Three-spin clusters in a Heisenberg magnet on a tetrahedron

Site i has spin sᵢ and spin vector Sᵢ (ħ = 1). Enclose the lowest eigenvalue E₀ of
  (a) H = S₁·S₂ + S₁·S₃ + S₁·S₄ + S₂·S₃ + S₂·S₄ + S₃·S₄, with all spins 1/2
  (b) H = 2S₁·S₂ + 2S₁·S₃ + 3S₁·S₄ + 2S₂·S₃ + 3S₂·S₄ + 4S₃·S₄, with all spins 1/2
  (c) H = 6S₁·S₂ + S₁·S₃ + 6S₁·S₄ + S₂·S₃ + 6S₂·S₄ + S₃·S₄, with all spins 1/2
  (d) H = S₁·S₂ + 2S₁·S₃ + S₁·S₄ + 2S₂·S₃ + S₂·S₄ + 2S₃·S₄, with all spins 1/2

(a) Giving each term its own lowest eigenvalue, E₀ ≥ −9/2. On the doublets of three spins ½, the swaps 2Sᵢ·Sⱼ + ½ act as reflections in mirrors 60° apart. So a cluster with couplings u, v, w has the levels −(u + v + w)/4 ± R/2, with R² = u² + v² + w² − uv − uw − vw, and a quartet at (u + v + w)/4. Split H into these parts:
  (1/2)S₁·S₂ + (1/2)S₁·S₃ + (1/2)S₂·S₃ has R² = 1/4 + 1/4 + 1/4 − 1/4 − 1/4 − 1/4 = 0, minimum −3/8
  (1/2)S₁·S₂ + (1/2)S₁·S₄ + (1/2)S₂·S₄ has R² = 0, minimum −3/8
  (1/2)S₁·S₃ + (1/2)S₁·S₄ + (1/2)S₃·S₄ has R² = 0, minimum −3/8
  (1/2)S₂·S₃ + (1/2)S₂·S₄ + (1/2)S₃·S₄ has R² = 0, minimum −3/8
The shared terms add up: 1/2 + 1/2 = 1 for S₁·S₂, S₁·S₃, S₂·S₃, S₁·S₄, S₂·S₄, S₃·S₄. So E₀ ≥ −3/2 = −1.5.

For an upper bound, take the state with
  the singlets S₁·S₄ = S₂·S₃ = −3/4
A bond between separate factors of the state gives ⟨Sᵢᶻ⟩⟨Sⱼᶻ⟩. This gives ⟨H⟩ = −3/4 − 3/4 = −3/2 = −1.5. The bounds meet, so E₀ = −3/2 = −1.5.

(b) Term by term, E₀ ≥ −12. Split H into these parts:
  S₃·S₄ ≥ −3/4
  (1/2)S₁·S₂ + (1/2)S₁·S₃ + (1/2)S₂·S₃ has R² = 0, minimum −3/8
  (3/2)S₁·S₂ + (3/2)S₁·S₄ + (3/2)S₂·S₄ has R² = 9/4 + 9/4 + 9/4 − 9/4 − 9/4 − 9/4 = 0, minimum −9/8
  (3/2)S₁·S₃ + (3/2)S₁·S₄ + (3/2)S₃·S₄ has R² = 0, minimum −9/8
  (3/2)S₂·S₃ + (3/2)S₂·S₄ + (3/2)S₃·S₄ has R² = 0, minimum −9/8
Here 1 + 3/2 + 3/2 = 4 for S₃·S₄; 1/2 + 3/2 = 2 for S₁·S₂, S₁·S₃, S₂·S₃; 3/2 + 3/2 = 3 for S₁·S₄, S₂·S₄. So E₀ ≥ −9/2 = −4.5.

For an upper bound, take the state with
  the singlets S₁·S₂ = S₃·S₄ = −3/4
This gives ⟨H⟩ = 2·(−3/4) + 4·(−3/4) = −9/2 = −4.5. The bounds meet, so E₀ = −9/2 = −4.5.

(c) Term by term, E₀ ≥ −63/4. Split H into these parts:
  (1/2)S₁·S₂ + (1/2)S₁·S₃ + (1/2)S₂·S₃ has R² = 0, minimum −3/8
  (11/2)S₁·S₂ + (11/2)S₁·S₄ + (11/2)S₂·S₄ has R² = 121/4 + 121/4 + 121/4 − 121/4 − 121/4 − 121/4 = 0, minimum −33/8
  (1/2)S₁·S₃ + (1/2)S₁·S₄ + (1/2)S₃·S₄ has R² = 0, minimum −3/8
  (1/2)S₂·S₃ + (1/2)S₂·S₄ + (1/2)S₃·S₄ has R² = 0, minimum −3/8
Here 1/2 + 11/2 = 6 for S₁·S₂; 1/2 + 1/2 = 1 for S₁·S₃, S₂·S₃, S₃·S₄; 11/2 + 1/2 = 6 for S₁·S₄, S₂·S₄. So E₀ ≥ −21/4 = −5.25.

For an upper bound, take the state with
  the singlets S₁·S₂ = S₃·S₄ = −3/4
This gives ⟨H⟩ = 6·(−3/4) − 3/4 = −21/4 = −5.25. The bounds meet, so E₀ = −21/4 = −5.25.

(d) Term by term, E₀ ≥ −27/4. Split H into these parts:
  S₁·S₂ + S₁·S₃ + S₂·S₃ has R² = 1 + 1 + 1 − 1 − 1 − 1 = 0, minimum −3/4
  S₁·S₃ + S₁·S₄ + S₃·S₄ has R² = 0, minimum −3/4
  S₂·S₃ + S₂·S₄ + S₃·S₄ has R² = 0, minimum −3/4
Here 1 + 1 = 2 for S₁·S₃, S₂·S₃, S₃·S₄. So E₀ ≥ −9/4 = −2.25.

For an upper bound, take the state with
  the singlets S₁·S₂ = S₃·S₄ = −3/4
This gives ⟨H⟩ = −3/4 + 2·(−3/4) = −9/4 = −2.25. The bounds meet, so E₀ = −9/4 = −2.25.